Enclosing the natural occupation numbers of thiophenol

Thiophenol, C₆H₆S, has the SMILES Sc1ccccc1, whose order numbers its heavy atoms. It is held planar, with these (y, z) in Å: S1 (−0.11, 2.84), C2 (−0.06, 1.10), C3 (−1.28, 0.41), C4 (−1.31, −0.98), C5 (−0.13, −1.71), C6 (1.09, −1.03), C7 (1.12, 0.36), H on S1 (1.21, 3.04). The other hydrogens lie on the outer bisectors, with C–H = 1.09 Å. Ĥ is the Coulomb Hamiltonian of 8 π electrons (50 more are frozen) in 7 orbitals: π₁² π₂² π₃² π₄² of Hartree–Fock (RHF) in cc-pVDZ, and the 3 virtual π combinations closest to the STO-3G space. Its rounded integrals define a finite-basis problem, not the continuum one. Energies are in mEh, with totals counted from E(RHF) = −628.248 Eh. The Fock levels are π₁ −523 (24% on C2), π₂ −417 (52% on S1), π₃ −344 (27% on C7), π₄ −303 (35% on S1), π₅ 233, π₆ 237 (33% on C4) and π₇ 461. Percentages are uncertified weights of orbitals on atoms and, below, of vectors in excitations i → a of the RHF determinant (only the largest are listed).

ψ is the lowest of 490 ¹A′ states (in Cs), and n₁ ≥ … ≥ n₇ are the eigenvalues of its spin-summed one-electron density matrix. Given sharp floors L under its energy and β under the next level, bound them from the energies E and occupations of trial states φ: Ritz vectors in the Hartree–Fock determinant's Krylov spaces. Bounds are rounded outwards. Widths are taken from the printed bounds; other table entries, intermediate steps and diagnostics use unrounded values.

As an exception, sums of occupations come from their rounded bounds. The margin (±) from Weyl's inequality is rounded up.

The second ¹A′ level (26% π₄ → π₆), rounded down, is β = 177. A verified Cholesky factorization of Ĥ − β plus a rank-one term proves that only ψ lies below it (this step needs the whole matrix, and is not timed below). A converged Temple bound gives L ≈ −65.4403. By Eckart, the angle between φ and ψ has sin²θ ≤ (E − L)/(β − L). Half of any orbital's occupation is a probability, sin²α, and no measurement separates two states by more than their angle, so α moves by at most θ. By min–max this holds for each n_k.

Krylov 4 lies 0.32681 above L, so θ ≤ arcsin √(0.32681/242.440) ≈ 0.03673. Its n₅ = 0.0752 has α = 0.1952, so ψ's lies between 2 sin²(0.1952 − θ) and 2 sin²(0.1952 + θ), in [0.049, 0.106]. Its n₄ = 1.9269 has α = 1.3784, so ψ's lies between 2 sin²(1.3784 − θ) and 2 sin²(1.3784 + θ), in [1.896, 1.952]. Weyl's inequality with the trace distance gives only n₅ = 0.0752 ± 0.0735. The last column divides by the uncertified true n₅ = 0.0769.
φ | dimension | ms to find φ | E − L | θ ≤ | true θ (uncertified) | n₄ of φ | of ψ | n₅ of φ | of ψ | width/n₅
RHF | 1 | <0.1 | 65.4 | 0.547 | 0.30 | 2 | [1.460, 2] | 0 | [0, 0.540] | 7.0
Krylov 2 | 2 | 0.4 | 9.59 | 0.201 | 0.12 | 1.9566 | [1.767, 2] | 0.0444 | [0, 0.235] | 3.1
Krylov 4 | 4 | 0.7 | 0.327 | 0.0368 | 0.018 | 1.9269 | [1.896, 1.952] | 0.0752 | [0.049, 0.106] | 0.74
Krylov 6 | 6 | 1 | 0.00839 | 0.00589 | 0.0039 | 1.9245 | [1.9199, 1.9290] | 0.0770 | [0.0725, 0.0817] | 0.12
Krylov 8 | 8 | 1 | 0.00122 | 0.00225 | 0.0015 | 1.9244 | [1.9226, 1.9262] | 0.0769 | [0.0752, 0.0787] | 0.046

With Krylov 8's θ ≤ 0.00225:
occupation | φ's natural orbital | in φ | α | in ψ
n₁ | 61% π₂ | 1.9994 | 1.5533 | [1.99922, 1.99954]
n₂ | 86% π₁ | 1.9669 | 1.4418 | [1.9657, 1.9681]
n₃ | 62% π₃ | 1.9263 | 1.3777 | [1.9246, 1.9281]
n₄ | 47% π₄ | 1.9244 | 1.3751 | [1.9226, 1.9262]
n₅ | 87% π₅ | 0.0769 | 0.1974 | [0.0752, 0.0787]
n₆ | 87% π₆ | 0.0748 | 0.1947 | [0.0731, 0.0766]
n₇ | 100% π₇ | 0.0312 | 0.1252 | [0.0300, 0.0324]

The weak occupations, from n₅ on, add up to [0.1783, 0.1877], while 8 less the others gives [0.1780, 0.1879]. Between 0.02 and 1.98, a common rule for choosing active orbitals, lie n₂ to n₇, and provably no others. Lowering L by 0.1 would widen n₅ to [0.061, 0.094], by 1 to [0.035, 0.134] and by 10 to [0, 0.301].

Varying S1–C2 (moving its two sides rigidly), with new orbitals, Krylov 8 gives:
S1–C2 | E − L | β − L | θ ≤ | n₄ of φ | of ψ | n₅ of φ | of ψ
1.50 Å | 0.00352 | 240 | 0.00384 | 1.9273 (π₃) | [1.9244, 1.9302] | 0.0754 (π₅) | [0.0724, 0.0783]
1.74 Å | 0.00122 | 242 | 0.00225 | 1.9244 (π₄) | [1.9226, 1.9262] | 0.0769 (π₅) | [0.0752, 0.0787]
1.90 Å | 0.000532 | 243 | 0.00149 | 1.9232 (π₄) | [1.9220, 1.9244] | 0.0778 (π₅) | [0.0766, 0.0790]
2.10 Å | 0.000196 | 244 | 0.000898 | 1.9222 (π₄) | [1.9215, 1.9230] | 0.0789 (π₅) | [0.0781, 0.0796]